Raising a lower bound a few Pauli strings at a time: some out-of-plane π and unpaired electrons of VO(CN)⁺

VO(CN)⁺, bent to 120°. Bond lengths in Å: C–N 1.17. We keep 3 electrons in 3 atom-centred combinations of ROHF/def2-SVP orbitals of the doublet, and freeze the other 40. They are 1 = d(V), 2 = p(C), 3 = p(N).

Let a_p and b_p remove an up and a down electron from orbital p, and E_pq = a_p†a_q + b_p†b_q. Then H = Σ h_pq E_pq + ½ Σ (pq|rs) (E_pq E_rs − δ_qr E_ps) is defined by these rounded integrals, with h_pq = h_qp and (pq|rs) = (qp|rs) = (rs|pq). Any others are set to zero. That can drop small repulsion integrals, apart from their mean field, which we add to h. With that and the rounding, this H is only a model of the active space. Energies are in millihartree.
h11 = −1372, h22 = −1215, h33 = −1155, h23 = −188
(11|11) = 769, (11|22) = 258, (11|33) = 175, (22|22) = 604, (22|33) = 369, (33|33) = 738
(12|12) = 2, (23|23) = 7
(22|23) = −14, (33|23) = −19

Number the spin orbitals so that c_p = a_p and c_(p+3) = b_p. The Jordan–Wigner transformation gives each a qubit, with c_j = Z_1⋯Z_(j−1)(X_j + iY_j)/2, so that its occupation is (1 − Z_j)/2. Then H is this sum:
−2416.75 + 277.75 Z1 + 145.25 Z2 + 122.75 Z3 + 277.75 Z4 + 145.25 Z5 + 122.75 Z6 − 102.25 Y2Y3 − 102.25 X2X3 − 102.25 Y5Y6 − 102.25 X5X6 + 64 Z1Z2 + 43.75 Z1Z3 + 192.25 Z1Z4 + 64.5 Z1Z5 + 43.75 Z1Z6 + 90.5 Z2Z3 + 64.5 Z2Z4 + 151 Z2Z5 + 92.25 Z2Z6 + 43.75 Z3Z4 + 92.25 Z3Z5 + 184.5 Z3Z6 + 64 Z4Z5 + 43.75 Z4Z6 + 90.5 Z5Z6 + 3.5 Z2Y5Y6 + 3.5 Z2X5X6 + 3.5 Y2Y3Z5 + 4.75 Y2Y3Z6 + 3.5 X2X3Z5 + 4.75 X2X3Z6 + 4.75 Z3Y5Y6 + 4.75 Z3X5X6 + 0.5 Y1Y2Y4Y5 + 0.5 Y1Y2X4X5 + 0.5 X1X2Y4Y5 + 0.5 X1X2X4X5 + 1.75 Y2Y3Y5Y6 + 1.75 Y2Y3X5X6 + 1.75 X2X3Y5Y6 + 1.75 X2X3X5X6

E₀ is the lowest energy of this finite-basis H for N↑ = 2 up and N↓ = 1 down electrons. ⟨H⟩ is linear in the moments, the expectation values of Pauli strings. As H is real, we can take the state to be real. Then strings with an odd number of Y's have moment zero, and so do those that change N↑ by an odd number. Minimizing ⟨H⟩ over all values of the moments that meet a chosen set of necessary conditions is a semidefinite program, and gives a lower bound (the moment or sum-of-squares hierarchy, or bootstrap).

The conditions that we impose are:
- Box bounds: every moment is within ±1.
- The square O†O has ⟨O†O⟩ ≥ 0 for every real combination O of the operators in a chosen basis, so that their moment matrix ⟨A†B⟩ is positive semidefinite. The basis can hold 1 and any string that is quadratic in the fermions: a single Z, or X or Y on each of two qubits with Z's between them, times i if it has one Y. The matrix has two blocks: mixed, for those that change N↑ by one, and same-spin, for the others. A moment enters the program when it first appears in H or in a condition, so a larger basis can bring new unknowns. So we test a candidate on the known part of its matrix, leaving out the operators whose products with it are new moments.
- Sum rules: ⟨(2N↑ − 4)P⟩ = ⟨(2N↓ − 2)P⟩ = 0 for every operator P that the basis can hold, where 2N↑ = 3 − Z1 − Z2 − Z3 and 2N↓ = 3 − Z4 − Z5 − Z6.

This H is small enough to diagonalize, so we do that first. To make a trial state, we take the main kets of the exact lowest state, and optimize and round their amplitudes. This trial state, which we don't normalize, gives an upper bound. Its kets give the qubits in order, with Z = 1 on 0 and Z = −1 on 1.
ψ = 20|101010⟩ + 20|110001⟩ + 15|110010⟩ + 13|101001⟩
Its energy is U ≈ −3219.796. By the gap we mean U minus the lower bound, and by a gain or loss a rise or fall of the lower bound. We also use E₀ to judge our progress and decide when to stop.

We start with these operators in the basis:
Block same-spin: all but iY4X5, Y4Y5, iY4Z5X6, Y4Z5Y6, X4X5, iX4Y5, X4Z5X6, iX4Z5Y6, iY5X6, Y5Y6, X5X6 and iX5Y6
The bound is then −3307.2.

At each step we look for single operators or small groups that would rule out the current minimizer, and shortlist them, mainly by cheap estimates that use ψ. We try each candidate by solving again, and keep the one that raises the bound most per operator. Those that we show or work through are picked afterwards: the winner, and a sample that favours large gains and violations. Choices are made before rounding, and ties or very near ties are broken arbitrarily. Gains, losses and computed bounds follow from the rounded gaps, so a very small gain or loss shows as zero. Moments, matrix entries, weights and other diagnostics are each rounded from unrounded values, so they can disagree in the last digits, or show as zero when small. Numbers are computed in floating point unless they are called proved. Proved bounds are rounded outwards, and the windows between them come from the printed numbers. By the minimizer we mean the optimal moments, taken near their analytic centre if they aren't unique.

The dual solution is a certificate: it writes ⟨H⟩ as the bound plus nonnegative terms, such as weighted squares. A term's slack is its value in ψ, so the slacks add up to the gap and show where the bound, or ψ, falls short. In a tight certificate, an operator's square can therefore have a large weight only if the operator nearly annihilates ψ. A certificate's split into squares isn't unique, so squares that we quote in different places can come from different splits.

Step 1. The gap is 87.4. We try 22 candidates, and show 9.
(a) The minimizer has ⟨Z1Y5Y6⟩ = 1 (−0.94 in ψ; coefficient 0 in ⟨H⟩), ⟨Z1⟩ = −0.66 and ⟨Y5Y6⟩ = 1. For O = X1Z2Z3Z4X5 − 0.9 Y1Z2Z3Z4Z5Y6 − 0.9 iX1Z2Z3Z4Z5Y6,
⟨O†O⟩ = 2.62 − 1.8⟨Z1Y5Y6⟩ − 1.8⟨Y5Y6⟩ + 1.62⟨Z1⟩ = 2.62 − 1.80 − 1.80 − 1.07 = −2.05, against 1.0 in ψ.
Adding Y1Z2Z3Z4Z5Y6, X1Z2Z3Z4X5 and iX1Z2Z3Z4Z5Y6 would constrain ⟨Y5Y6⟩ and ⟨Z1Y5Y6⟩, whose box-bound terms have slack 3 + 3 = 6. They gain 5.8.
(b) The minimizer has ⟨Z5Z6⟩ = 0.06 (−1.00 in ψ) and ⟨X5X6⟩ = 1. For O = iY5X6 − 0.7 Z5 + 0.7 Z6,
⟨O†O⟩ = 1.98 − 1.4⟨X5X6⟩ − 1.4⟨Y5Y6⟩ − 0.98⟨Z5Z6⟩ = 1.98 − 1.40 − 1.40 − 0.06 = −0.88, against 0.33 in ψ.
Adding iY5X6 would bring in 6 new moments, and constrain ⟨Y5Y6⟩ and ⟨X5X6⟩, whose box-bound terms have slack 3 + 3 = 6. It gains 54.2.
Gains from other candidates: Y4Y5 and X4X5 → 0.9; Y5Y6 → 46.4; X5X6 → 46.4; iX5Y6 → 54.2; iY1Z2Z3Z4Z5X6, iX1Z2Z3Z4Y5 and X1Z2Z3Z4Z5X6 → 5.8; Y2Z3Z4Y5, iY2Z3Z4Z5X6 and iX3Z4Y5 → 3.0; iX2Z3Z4Y5, X2Z3Z4Z5X6 and Y3Z4Y5 → 3.0.
We keep iY5X6. To see why iY5X6 and Z6 go together, note that iY5X6|110010⟩ = −Z6|110001⟩. These kets have amplitudes 15 and 20 in ψ, so they cancel in iY5X6 + 0.75 Z6. Its square averages to 0.16 in ψ, against 1.0 for iY5X6 alone. The new certificate has iY5X6 in the square of iY5X6 + 0.64 Z6 − 0.48 Z5 + 0.27 Z3 + …, with weight 95, and its cross terms with iY5X6 supply −91 of the coefficient −102.25 of ⟨X5X6⟩ in ⟨H⟩.

Step 2. The gap is 33.2. We try 22 candidates, and show 9.
Terms with most slack, taking at most one from each block: 3.5(1 − ⟨Z1Y5Y6⟩) has 7; 3.5(1 − ⟨Z1X5X6⟩) has 7.
(a) The minimizer has ⟨Z1Y5Y6⟩ = 1 (−0.94 in ψ; coefficient 0 in ⟨H⟩), ⟨Z1Z4⟩ = −0.95 and ⟨Z4Y5Y6⟩ = 0.90. For O = Z1 + Z4 − Y5Y6,
⟨O†O⟩ = 3 + 2⟨Z1Z4⟩ − 2⟨Z1Y5Y6⟩ − 2⟨Z4Y5Y6⟩ = 3.00 − 1.90 − 2.00 − 1.80 = −2.70, against 1.0 in ψ.
Adding Y5Y6 would bring in 4 new moments, and constrain ⟨Z1Y5Y6⟩, ⟨Y2Y3Y5Y6⟩, ⟨X2X3Y5Y6⟩ and ⟨Z3Y5Y6⟩, whose box-bound terms have slack 6.8 + 3.5 + 3.5 + 1.3 = 15.1. It gains 15.0.
(b) The minimizer has ⟨Z1X5X6⟩ = 1 (−0.94 in ψ; coefficient 0 in ⟨H⟩) and ⟨Z4X5X6⟩ = 0.90. For O = Z1 + Z4 − X5X6,
⟨O†O⟩ = 3 + 2⟨Z1Z4⟩ − 2⟨Z1X5X6⟩ − 2⟨Z4X5X6⟩ = 3.00 − 1.90 − 2.00 − 1.80 = −2.70, against 1.0 in ψ.
Adding X5X6 would bring in 4 new moments, and constrain ⟨Z1X5X6⟩, ⟨Y2Y3X5X6⟩, ⟨X2X3X5X6⟩ and ⟨Z3X5X6⟩, whose box-bound terms have slack 6.8 + 3.5 + 3.5 + 1.3 = 15.1. It gains 15.0.
Gains from other candidates: iX5Y6 → 0.8; iY1Z2Z3Z4X5, Y1Z2Z3Z4Z5Y6 and X1Z2Z3Z4X5 → 5.9; iY1Z2Z3Z4Z5X6, iX1Z2Z3Z4Y5 and X1Z2Z3Z4Z5X6 → 5.9; iY2Z3Z4X5, Y2Z3Z4Z5Y6 and X3Z4X5 → 2.9; iY2Z3Z4Z5X6, iX3Z4Y5 and X3Z4Z5X6 → 2.9; X2Z3Z4X5, iX2Z3Z4Z5Y6 and Y3Z4Z5Y6 → 2.9; iX2Z3Z4Y5, X2Z3Z4Z5X6 and iY3Z4Z5X6 → 2.9.
We keep Y5Y6. Note that Y5Y6|110010⟩ = |110001⟩. These kets have amplitudes 15 and 20 in ψ, so they cancel in Y5Y6 − 0.75. Its square averages to 0.16 in ψ, against 1.0 for Y5Y6 alone. The new certificate has Y5Y6 in the square of iY5X6 − 0.82 Z5 − 0.33 Y5Y6 − 0.32 Z3 + 0.51 + …, with weight 23, and its cross terms with Y5Y6 supply all of the coefficient 4.75 of ⟨Z3Y5Y6⟩ in ⟨H⟩.

In tables, O combines the new operators, and perhaps some already in the basis, so that its square has a negative average at the minimizer.

Step 3. The gap is 18.17. We try 22 candidates, and show 7.
The off-diagonal moments that lower the minimizer's energy most, relative to ψ, are ⟨Z3X5X6⟩ = −1 (0.07 in ψ; coefficient 4.75 in ⟨H⟩, counting every term with this moment), ⟨Y2Y3X5X6⟩ = −1 (1.00 in ψ; coefficient 1.75 in ⟨H⟩) and ⟨X2X3X5X6⟩ = −1 (1.00 in ψ; coefficient 1.75 in ⟨H⟩).
The minimizer has ⟨Y2Y3X5X6⟩ = −1 (1.00 in ψ; coefficient 1.75 in ⟨H⟩), ⟨Y2Y3⟩ = 0.93 and ⟨X5X6⟩ = 0.93. For O = Y2Z3Z4Y5 + iY2Z3Z4Z5X6 + iX3Z4Y5,
⟨O†O⟩ = 3 − 2⟨X5X6⟩ − 2⟨Y2Y3⟩ + 2⟨Y2Y3X5X6⟩ = 3.00 − 1.86 − 1.86 − 2.00 = −2.72, against 1.2 in ψ.
Adding Y2Z3Z4Y5, iY2Z3Z4Z5X6 and iX3Z4Y5 would constrain ⟨Y2Y3X5X6⟩, whose box-bound term has slack 3.5. They gain 3.02.
Other candidates:
add | O | ⟨O†O⟩ | in ψ | gain
Y4Y5 | Y4Y5 + 0.7 Y1Y2 + 0.7 X1X2 | −0.88 | 1.9 | 0.89
Y4Y5, X4X5 | Y1Y2 + X1X2 + Y4Y5 + X4X5 | −4.1 | 4.0 | 1.84
X5X6 | Z1 − X5X6 + 0.6 Z4 + 0.6 Y5Y6 | −3.2 | 0.62 | 14.25
Y1Z2Z3Z4Y5, iY1Z2Z3Z4Z5X6, X1Z2Z3Z4Z5X6 | Y1Z2Z3Z4Y5 + iY1Z2Z3Z4Z5X6 − X1Z2Z3Z4Z5X6 | −2.9 | 1.0 | 6.57
X2Z3Z4Z5X6, iY3Z4Z5X6, iX3Z4Y5 | iY3Z4Z5X6 − 0.7 X2Z3Z4Z5X6 − 0.7 iX3Z4Y5 | −0.72 | 0.76 | 2.72
Y3Z4Y5, iY3Z4Z5X6, X3Z4Z5X6 | Y3Z4Y5 + 0.7 iY3Z4Z5X6 + 0.7 X3Z4Z5X6 | −0.79 | 0.71 | 2.95
We keep X5X6. Note that X5X6|101010⟩ = Y5Y6|101010⟩. So this ket of ψ is annihilated by X5X6 − Y5Y6. Its square averages to 0 in ψ, against 1.0 for X5X6 alone. The new certificate has X5X6 in the square of iY5X6 + 0.53 Z6 + 0.52 X5X6 − 0.52 Y5Y6 + 0.06 Z3 + …, with weight 72, and its cross terms with X5X6 supply all of the coefficient 4.75 of ⟨Z3X5X6⟩ in ⟨H⟩.

Step 4. The gap is 3.92. We try 22 candidates, and show 11.
Terms with most slack: the square of Z6 + 0.94 Z3 + 0.5 iY5X6 − 0.9 + … with weight 16 has 1.8; 0.50(1 + ⟨Y1Y2Y4Y5⟩) has 0.5.
(a) The minimizer has ⟨Y1Y2Y4Y5⟩ = −1 (0.00 in ψ; coefficient 0.5 in ⟨H⟩), ⟨X1X2Y4Y5⟩ = −1 (0.00 in ψ; coefficient 0.5 in ⟨H⟩) and ⟨Z1Z2⟩ = 0.05. For O = Y4Y5 + 0.7 Y1Y2 + 0.7 X1X2,
⟨O†O⟩ = 1.98 + 1.4⟨Y1Y2Y4Y5⟩ + 1.4⟨X1X2Y4Y5⟩ − 0.98⟨Z1Z2⟩ = 1.98 − 1.40 − 1.40 − 0.05 = −0.87, against 1.9 in ψ.
Adding Y4Y5 would bring in 4 new moments, and constrain ⟨Y1Y2Y4Y5⟩ and ⟨X1X2Y4Y5⟩, whose box-bound terms have slack 0.50 + 0.50 = 1.00. It gains 1.00.
(b) The minimizer has ⟨Y1Y2X4X5⟩ = −1 (0.00 in ψ; coefficient 0.5 in ⟨H⟩) and ⟨X1X2X4X5⟩ = −1 (0.00 in ψ; coefficient 0.5 in ⟨H⟩). For O = X4X5 + 0.7 Y1Y2 + 0.7 X1X2,
⟨O†O⟩ = 1.98 + 1.4⟨Y1Y2X4X5⟩ + 1.4⟨X1X2X4X5⟩ − 0.98⟨Z1Z2⟩ = 1.98 − 1.40 − 1.40 − 0.05 = −0.87, against 1.9 in ψ.
Adding X4X5 would bring in 4 new moments, and constrain ⟨Y1Y2X4X5⟩ and ⟨X1X2X4X5⟩, whose box-bound terms have slack 0.50 + 0.50 = 1.00. It gains 1.00.
Gains from other candidates: Y4Y5 and X4X5 → 1.99; iY1Z2Z3X4, Y1Z2Z3Y4 and X2Z3Z4X5 → 0.50; Y1Z2Z3Y4, iX1Z2Z3Y4 and X2Z3Z4X5 → 0.50; iY1Z2Z3Z4X5, X1Z2Z3Z4X5 and Y2Z3Y4 → 0.50; iY1Z2Z3Z4X5, X1Z2Z3Z4X5 and iX2Z3Y4 → 0.50; iY1Z2Z3Z4X5, X2Z3X4 and iX2Z3Y4 → 0.50; X1Z2Z3X4, iX1Z2Z3Y4 and Y2Z3Z4Y5 → 0.50; iX1Z2Z3Z4Y5, X1Z2Z3Z4Z5X6 and iY2Z3X4 → 0.32; iX1Z2Z3Z4Y5, iY2Z3X4 and Y2Z3Y4 → 0.50.
We keep Y4Y5.

Step 5. The gap is 2.924. We try 22 candidates, and show 6.
Terms with most slack: the square of Z6 + 0.93 Z3 + 0.5 iY5X6 − 0.9 + … with weight 17 has 1.8; 0.50(1 + ⟨Y1Y2X4X5⟩) has 0.5.
(a) The minimizer has ⟨Y1Y2X4X5⟩ = −1 (0.00 in ψ; coefficient 0.5 in ⟨H⟩) and ⟨Z1⟩ = −1.00. For O = Y1Z2Z3Y4 + 0.7 iX1Z2Z3Y4 − 0.7 X2Z3Z4X5,
⟨O†O⟩ = 1.98 + 1.4⟨Z1⟩ + 1.4⟨Y1Y2X4X5⟩ = 1.98 − 1.40 − 1.40 = −0.82, against 0.58 in ψ.
Adding Y1Z2Z3Y4, iX1Z2Z3Y4 and X2Z3Z4X5 gains 0.493.
(b) The minimizer has ⟨X1X2X4X5⟩ = −1 (0.00 in ψ; coefficient 0.5 in ⟨H⟩) and ⟨Z1Z2⟩ = 0.05. For O = X4X5 + 0.7 Y1Y2 + 0.7 X1X2,
⟨O†O⟩ = 1.98 + 1.4⟨Y1Y2X4X5⟩ + 1.4⟨X1X2X4X5⟩ − 0.98⟨Z1Z2⟩ = 1.98 − 1.40 − 1.40 − 0.05 = −0.87, against 1.9 in ψ.
Adding X4X5 would bring in 4 new moments. It gains 0.994.
Gains from other candidates: iY1Z2Z3Z4X5, X1Z2Z3Z4X5 and iX2Z3Y4 → 0.493; iY1Z2Z3Z4X5, X2Z3X4 and iX2Z3Y4 → 0.488; iY1Z2Z3Z4X5, iX2Z3Y4 and Y3Y4 → 0.315; X1Z2Z3Z4X5, iX1Z2Z3Z4Z5Y6 and Y2Z3Y4 → 0.315.
We keep X4X5.

Step 6. The gap is 1.930. We try 4 candidates.
Off the diagonal, the energy is lowered most by ⟨Y2Y3Y5Y6⟩ = 0.73 (1.00 in ψ; coefficient 1.75 in ⟨H⟩), ⟨X2X3Y5Y6⟩ = 0.73 (1.00 in ψ; coefficient 1.75 in ⟨H⟩), ⟨Y2Y3X5X6⟩ = 0.73 (1.00 in ψ; coefficient 1.75 in ⟨H⟩) and ⟨X2X3X5X6⟩ = 0.73 (1.00 in ψ; coefficient 1.75 in ⟨H⟩).
Gains from some candidates: iY4X5 → 0.000; iY4X5 and iX4Y5 → 0.002; iX4Y5 → 0.000; iX5Y6 → 0.001.
A larger group can help where its members can't. So when progress is slow, we may also add many of a block's operators at once, and repeatedly drop those that the certificate needs least. Of the groups along the way that are small enough for one step (never over 14) and keep over 15% of the gain that the pruning starts with, we take the one that gains most per operator. Blocks that lack fewer than four operators are left out. A dash means that the operators added gain too little to be worth pruning, or that pruning left no such group.
block | missing operators | gain from all | group left by pruning | its gain | per operator
same-spin | 7 | 0.003 | – | – | –
mixed | 36 | 1.917 | iY1Z2Z3Z4X5, Y1Z2Z3Z4Y5, iY1Z2Z3Z4Z5X6, Y1Z2Z3Z4Z5Y6, X1Z2Z3Z4X5, iX1Z2Z3Z4Y5, X1Z2Z3Z4Z5X6, iX1Z2Z3Z4Z5Y6, iY2Z3Z4X5, iY2Z3Z4Z5X6, Y2Z3Z4Z5Y6, X2Z3Z4Z5X6, iX2Z3Z4Z5Y6, X3Z4Z5X6 | 0.518 | 0.037
We keep iY1Z2Z3Z4X5, Y1Z2Z3Z4Y5, iY1Z2Z3Z4Z5X6, Y1Z2Z3Z4Z5Y6, X1Z2Z3Z4X5, iX1Z2Z3Z4Y5, X1Z2Z3Z4Z5X6, iX1Z2Z3Z4Z5Y6, iY2Z3Z4X5, iY2Z3Z4Z5X6, Y2Z3Z4Z5Y6, X2Z3Z4Z5X6, iX2Z3Z4Z5Y6 and X3Z4Z5X6.

Step 7. The gap is 1.412. We try 22 candidates, and show 10.
Terms with most slack: the square of iY5X6 + 0.99 Z6 + 0.89 Z3 + 0.4 + … with weight 69 has 1.32.
The minimizer has ⟨Y2Y3X5X6⟩ = 0.75 (1.00 in ψ; coefficient 1.75 in ⟨H⟩), ⟨Y2Y3⟩ = 0.93, ⟨X5X6⟩ = 0.93 and ⟨Z2Z6⟩ = 0.36. For O = iY2Z3Z4Z5X6 + 0.5 Y2Z3Z4Y5 − 0.5 X3Z4Z5X6 − 0.3 iX2Z3Z4Z5Y6,
⟨O†O⟩ = 1.59 − ⟨X5X6⟩ − ⟨Y2Y3⟩ − 0.6⟨Z2Z6⟩ + 0.5⟨Y2Y3X5X6⟩ = 1.590 − 0.930 − 0.930 − 0.216 + 0.375 = −0.111, against 0.008 in ψ.
Adding Y2Z3Z4Y5 gains 1.396.
Gains from other candidates: X2Z3Z4X5 → 0.190; X2Z3Z4X5, iY3Z4X5 and Y3Z4Z5Y6 → 1.396; X2Z3Z4X5 and Y3Z4Z5Y6 → 1.396; iX2Z3Z4Y5 and Y3Z4Y5 → 1.395; iY3Z4X5 and Y3Z4Z5Y6 → 1.396; Y3Z4Y5 and iY3Z4Z5X6 → 1.395; X3Z4X5 → 1.395; X3Z4X5 and iX3Z4Z5Y6 → 1.396; iX3Z4Z5Y6 → 1.395.
We keep Y2Z3Z4Y5. Note that Y2Z3Z4Y5|110010⟩ = −iY2Z3Z4Z5X6|110001⟩. These kets have amplitudes 15 and 20 in ψ, so they cancel in Y2Z3Z4Y5 + 0.75 iY2Z3Z4Z5X6. Its square averages to 0.16 in ψ, against 1.0 for Y2Z3Z4Y5 alone. The new certificate has Y2Z3Z4Y5 in the square of iY2Z3Z4Z5X6 − 0.81 Y2Z3Z4Z5Y6 − 0.71 iY2Z3Z4X5 + 0.65 Y2Z3Z4Y5 + …, with weight 23, and its cross terms with Y2Z3Z4Y5 supply −30 of the coefficient −102.25 of ⟨X5X6⟩ in ⟨H⟩.

With 20 operators added, the bound is −3219.812 and the gap is 0.016. We stop here, because little is left to gain in this way.

Gains from completing one block: same-spin → 0.003; mixed → 0.003.
Putting every allowed operator into the basis would leave a gap of 0.013.

To see which of the first 6 choices still matter, we take each out of the final basis in turn:
operators | gain when added | loss if removed now
iY5X6 | 54.2 | 0.014
Y5Y6 | 15.0 | 6.99
X5X6 | 14.25 | 4.03
Y4Y5 | 1.00 | 0.996
X4X5 | 0.994 | 0.996
iY1Z2Z3Z4X5, Y1Z2Z3Z4Y5, iY1Z2Z3Z4Z5X6, Y1Z2Z3Z4Z5Y6, X1Z2Z3Z4X5, iX1Z2Z3Z4Y5, X1Z2Z3Z4Z5X6, iX1Z2Z3Z4Z5Y6, iY2Z3Z4X5, iY2Z3Z4Z5X6, Y2Z3Z4Z5Y6, X2Z3Z4Z5X6, iX2Z3Z4Z5Y6, X3Z4Z5X6 | 0.518 | 1.914

A cheaper search takes the candidate with the highest score per operator at each step, without trying the others. Let −v be the lowest eigenvalue that the candidate's block would have at the minimizer, and s the average in ψ of that eigenvector's square. From the same start, each score picks up to 19 operators, and stops sooner if it finds no candidate that fits. These are its picks, and the gap after each:
By the violation v: Y5Y6 → 41.0; X5X6 → 26.31; Y4Y5 → 25.32; X4X5 → 24.32; iY5X6 → 1.930; iY4X5 → 1.930; iX4Y5 → 1.928; iX5Y6 → 1.927.
By the relative violation v/(v + s): iY5X6 → 33.2; iX5Y6 → 32.4; Y5Y6 → 18.09; X5X6 → 3.92; Y4Y5 → 2.924; X4X5 → 1.929; iY4X5 → 1.929; iX4Y5 → 1.927.
By their product v²/(v + s): Y5Y6 → 41.0; X5X6 → 26.31; Y4Y5 → 25.32; X4X5 → 24.32; iY5X6 → 1.930; iY4X5 → 1.930; iX4Y5 → 1.928; iX5Y6 → 1.927.
The search above, which also added many operators at once and pruned them, left 1.412 after 19 operators.

For a proof in whole numbers, we take the conditions that we chose, and leave out operators or split blocks wherever that loses little. We then search for whole numbers near their sum-of-squares certificate for 40⟨H⟩, by lattice reduction and simulated annealing, having found nothing good enough for 20⟨H⟩. Each Gram matrix W below is given by its lower triangle. It is positive semidefinite, since in Gaussian elimination no pivot is negative, and a zero pivot has only zeros beside it, and so Σ W_AB ⟨A†B⟩ ≥ 0.

iY1X2: 1272
X1X2: −1272 1272
Y1Y2: 972 −972 1247
iX1Y2: 972 −972 1247 1247
Y4Y5: −10 10 10 10 1
X4X5: −10 10 10 10 1 1
Pivots: 1272, 0, 504, 0, 0.30, 0

Z2: 2678
iY5X6: −390 2396
Z3: 842 481 2299
Z5: 1563 −1668 803 2228
iX2Y3: 443 0 −968 −66 2057
iY2X3: −1123 0 257 −195 730 2021
Y2Y3: −576 −427 −603 70 1387 1502 1745
Z6: 598 911 1767 394 −544 257 −358 1667
X2X3: 140 −30 288 70 −1332 −1184 −1366 95 1242
X5X6: 228 1265 95 −805 141 −414 −388 357 62 889
Y5Y6: 350 −968 95 789 −96 0 35 −212 50 −606 576
Pivots: 2678, 2339, 1879, 180, 1224, 0.50, 88, 0.51, 8.2, 42, 0.21

iY1Z2Z3Z4X5: 796
X1Z2Z3Z4X5: −796 796
Y1Z2Z3Z4Y5: −728 728 774
iX1Z2Z3Z4Y5: −728 728 774 774
Pivots: 796, 0, 108, 0

iY1Z2Z3Z4Z5X6: 1440
X1Z2Z3Z4Z5X6: −1440 1440
Y1Z2Z3Z4Z5Y6: −1376 1376 1431
iX1Z2Z3Z4Z5Y6: −1376 1376 1431 1431
Pivots: 1440, 0, 116, 0

iY2Z3Z4Z5X6: 2487
X3Z4Z5X6: −1299 743
Y2Z3Z4Z5Y6: −928 453 591
iY2Z3Z4X5: −788 384 524 466
Y2Z3Z4Y5: 987 −454 −388 −329 451
iX2Z3Z4Z5Y6: −860 446 329 280 −344 298
X2Z3Z4Z5X6: −394 200 231 204 −158 139 92
Pivots: 2487, 65, 229, 0.15, 0.08, 0.22, 0.09

Sum rules: (2N↑ − 4)(1061 − 1447 Z1 + 2775 Z2 − 92 iY2X3 − 303 Z3 − 1750 Z4 − 2084 Z5 − 3846 Z6) + (2N↓ − 2)(−10958 − 3408 Z1 − 830 Z2 − 1430 Z4 − 1132 Z5 − 1220 iY5X6 − 320 Z6)
Subtract the averages of all these from 40⟨H⟩. For example, these coefficients of 40⟨H⟩ split as follows:
⟨Y2Y3⟩: −4090 = −1400 (same-spin) − 2598 (mixed) − 92 (sum rules)
⟨X2X3⟩: −4090 = −4182 (same-spin) + 92 (sum rules)
⟨Y5Y6⟩: −4090 = −1822 (same-spin) − 1048 (mixed) − 1220 (sum rules)
⟨X5X6⟩: −4090 = −3336 (same-spin) − 1974 (mixed) + 1220 (sum rules)
⟨Y2Y3Y5Y6⟩: 70 = 70 (same-spin)
⟨Y2Y3X5X6⟩: 70 = −776 (same-spin) + 908 (mixed) − 62 (remainder)
The remainder is −125356 + 212⟨Z1⟩ − 168⟨Z4⟩ + 2532⟨Z1Z4⟩ + 216⟨Z2Z3⟩ + 168⟨Z5Z6⟩ − 62⟨Y2Y3X5X6⟩ − 30⟨X2X3Y5Y6⟩ − 54⟨X2X3X5X6⟩, which by the box bounds is at least −128798.
So E₀ ≥ −128798/40. The computed bound was −3219.812, so this shorter proof gives up 0.138.

With the trial state, we have proved −3219.950 ≤ E₀ ≤ −3219.795, a window of 0.155. Our earlier diagonalization gave E₀ ≈ −3219.809, so the lower bound is off by 0.141 and the upper by 0.014.